Temple's inequality by Wick ordering in two dimensions

(a) A particle in two dimensions has H = −∇² + V with V = 2x⁴ + x²y²/4 + y⁴/10 + 4x² (ħ²/2m = 1). E₀ is its lowest energy. Enclose E₀ from the mean and variance of H in a Gaussian.
(b) As in (a), with V = 2x⁴ + x²y²/4 + y⁴/10 + 4x² + y².
(c) As in (a), with V = 2x⁴ + x²y²/4 + y⁴/10 + 4x² + 4y².

Bounds are rounded outwards (lower ones down, upper ones up), and energy variances are rounded up. Gaps and percentages come from the rounded numbers as printed.

(a) The ground state is unchanged by every reversal of coordinates that keeps V; let E₁ be the next such level. With V₀ = 49x²/9 + 4y²/9,
  V − V₀ = 2(x² + y²/16 − 13/36)² + (59/640)(y² − 340/177)² − 2872/4779
V₀'s first such excited state is the one that grows as y² times its Gaussian, at 7/3 + 2/3 + 4/3 + 4/3 = 17/3, so E₁ ≥ 17/3 − 2872/4779 > 5 = ρ. If E₁ ≥ ρ, then (H − E₀)(H − ρ) ≥ 0, so a state of mean energy η < ρ and variance σ² gives Temple's bounds η − σ²/(ρ − η) ≤ E₀ ≤ η.

If a Gaussian φ² gives x the variance α, the Wick powers :x²: = x² − α, :x³: = x³ − 3αx and :x⁴: = x⁴ − 6αx² + 3α² are orthogonal, with ⟨(:xⁿ:)²⟩ = n!αⁿ. Mixed powers are their products. In them, the constant term of Hφ/φ is η and the rest gives σ².

Take φ = e^(−3x²/2 − y²/2), with variances (1/6, 1/2). Then
  Hφ/φ = 2x⁴ + x²y²/4 + y⁴/10 − 5x² − y² + 4
    = 2:x⁴: + (1/4):x²y²: + (1/10):y⁴: − (23/8):x²: − (79/120):y²: + 703/240
  σ² = 2²(1/54) + (1/4)²(1/36) + (1/10)²(3/2) + (23/8)²(1/18) + (79/120)²(1/2) ≤ 0.767
with 60% of that from :x²:. So η = 703/240 and E₀ ≥ 703/240 − 0.767/(5 − 703/240) > 2.558.

Take φ = e^(−5x²/4 − 3y²/8), with variances (1/5, 2/3). Then
  Hφ/φ = 2x⁴ + x²y²/4 + y⁴/10 − 9x²/4 − 9y²/16 + 13/4
    = 2:x⁴: + (1/4):x²y²: + (1/10):y⁴: + (19/60):x²: − (9/80):y²: + 1699/600
  σ² = 2²(24/625) + (1/4)²(16/225) + (1/10)²(128/27) + (19/60)²(2/25) + (9/80)²(8/9) ≤ 0.225
with 68% of that from :x⁴:. So η = 1699/600 and E₀ ≥ 1699/600 − 0.225/(5 − 1699/600) > 2.727.

So 2.727 ≤ E₀ ≤ 2.832, a gap of 3.7% of the zero-point energy. Numerically (uncertified) E₀ ≈ 2.8136. On the same scale the lower bounds 2.558 and 2.727 miss it by 9.1% and 3.1%, and the upper bounds 2.930 and 2.832 by 4.1% and 0.65%.

(b) With V₀ = 49x²/9 + 16y²/9,
  V − V₀ = 2(x² + y²/16 − 13/36)² + (59/640)(y² − 220/59)² − 7372/4779
V₀'s first such excited state is the one that grows as y² times its Gaussian, at 7/3 + 4/3 + 8/3 + 8/3 = 9, so E₁ ≥ 9 − 7372/4779 > 37/5 = ρ.

Take φ = e^(−3x²/2 − y²/2), with variances (1/6, 1/2). Then
  Hφ/φ = 2x⁴ + x²y²/4 + y⁴/10 − 5x² + 4
    = 2:x⁴: + (1/4):x²y²: + (1/10):y⁴: − (23/8):x²: + (41/120):y²: + 823/240
  σ² = 2²(1/54) + (1/4)²(1/36) + (1/10)²(3/2) + (23/8)²(1/18) + (41/120)²(1/2) ≤ 0.609
with 75% of that from :x²:. So η = 823/240 and E₀ ≥ 823/240 − 0.609/(37/5 − 823/240) > 3.275.

Take φ = e^(−5x²/4 − 7y²/12), with variances (1/5, 3/7). Then
  Hφ/φ = 2x⁴ + x²y²/4 + y⁴/10 − 9x²/4 − 13y²/36 + 11/3
    = 2:x⁴: + (1/4):x²y²: + (1/10):y⁴: + (9/35):x²: − (17/315):y²: + 49663/14700
  σ² = 2²(24/625) + (1/4)²(36/1225) + (1/10)²(1944/2401) + (9/35)²(2/25) + (17/315)²(18/49) ≤ 0.17
with 90% of that from :x⁴:. So η = 49663/14700 and E₀ ≥ 49663/14700 − 0.17/(37/5 − 49663/14700) > 3.336.

So 3.336 ≤ E₀ ≤ 3.379, a gap of 1.3% of the zero-point energy. Numerically (uncertified) E₀ ≈ 3.3710. On the same scale the lower bounds 3.275 and 3.336 miss it by 2.8% and 1.0%, and the upper bounds 3.430 and 3.379 by 1.8% and 0.24%.

(c) With V₀ = 4x² + 4y²,
  V − V₀ = 2(x² + y²/16)² + 59y⁴/640
V₀'s first such excited state is the one that grows as x² times its Gaussian, at 2 + 2 + 4 + 4 = 12, so E₁ ≥ 12 = ρ.

Take φ = e^(−3x²/2 − y²), with variances (1/6, 1/4). Then
  Hφ/φ = 2x⁴ + x²y²/4 + y⁴/10 − 5x² + 5
    = 2:x⁴: + (1/4):x²y²: + (1/10):y⁴: − (47/16):x²: + (23/120):y²: + 349/80
  σ² = 2²(1/54) + (1/4)²(1/144) + (1/10)²(3/32) + (47/16)²(1/18) + (23/120)²(1/8) ≤ 0.56
with 86% of that from :x²:. So η = 349/80 and E₀ ≥ 349/80 − 0.56/(12 − 349/80) = 41931/9776 > 4.2891.

Take φ = e^(−5x²/4 − y²), with variances (1/5, 1/4). Then
  Hφ/φ = 2x⁴ + x²y²/4 + y⁴/10 − 9x²/4 + 9/2
    = 2:x⁴: + (1/4):x²y²: + (1/10):y⁴: + (17/80):x²: + (1/5):y²: + 3457/800
  σ² = 2²(24/625) + (1/4)²(1/100) + (1/10)²(3/32) + (17/80)²(2/25) + (1/5)²(1/8) ≤ 0.164
with 94% of that from :x⁴:. So η = 3457/800 and E₀ ≥ 3457/800 − 0.164/(12 − 3457/800) > 4.2998.

So 4.2998 ≤ E₀ ≤ 4.3213, a gap of 0.50% of the zero-point energy. Numerically (uncertified) E₀ ≈ 4.31434. On the same scale the lower bounds 4.2891 and 4.2998 miss it by 0.59% and 0.34%, and the upper bounds 4.3625 and 4.3213 by 1.1% and 0.16%.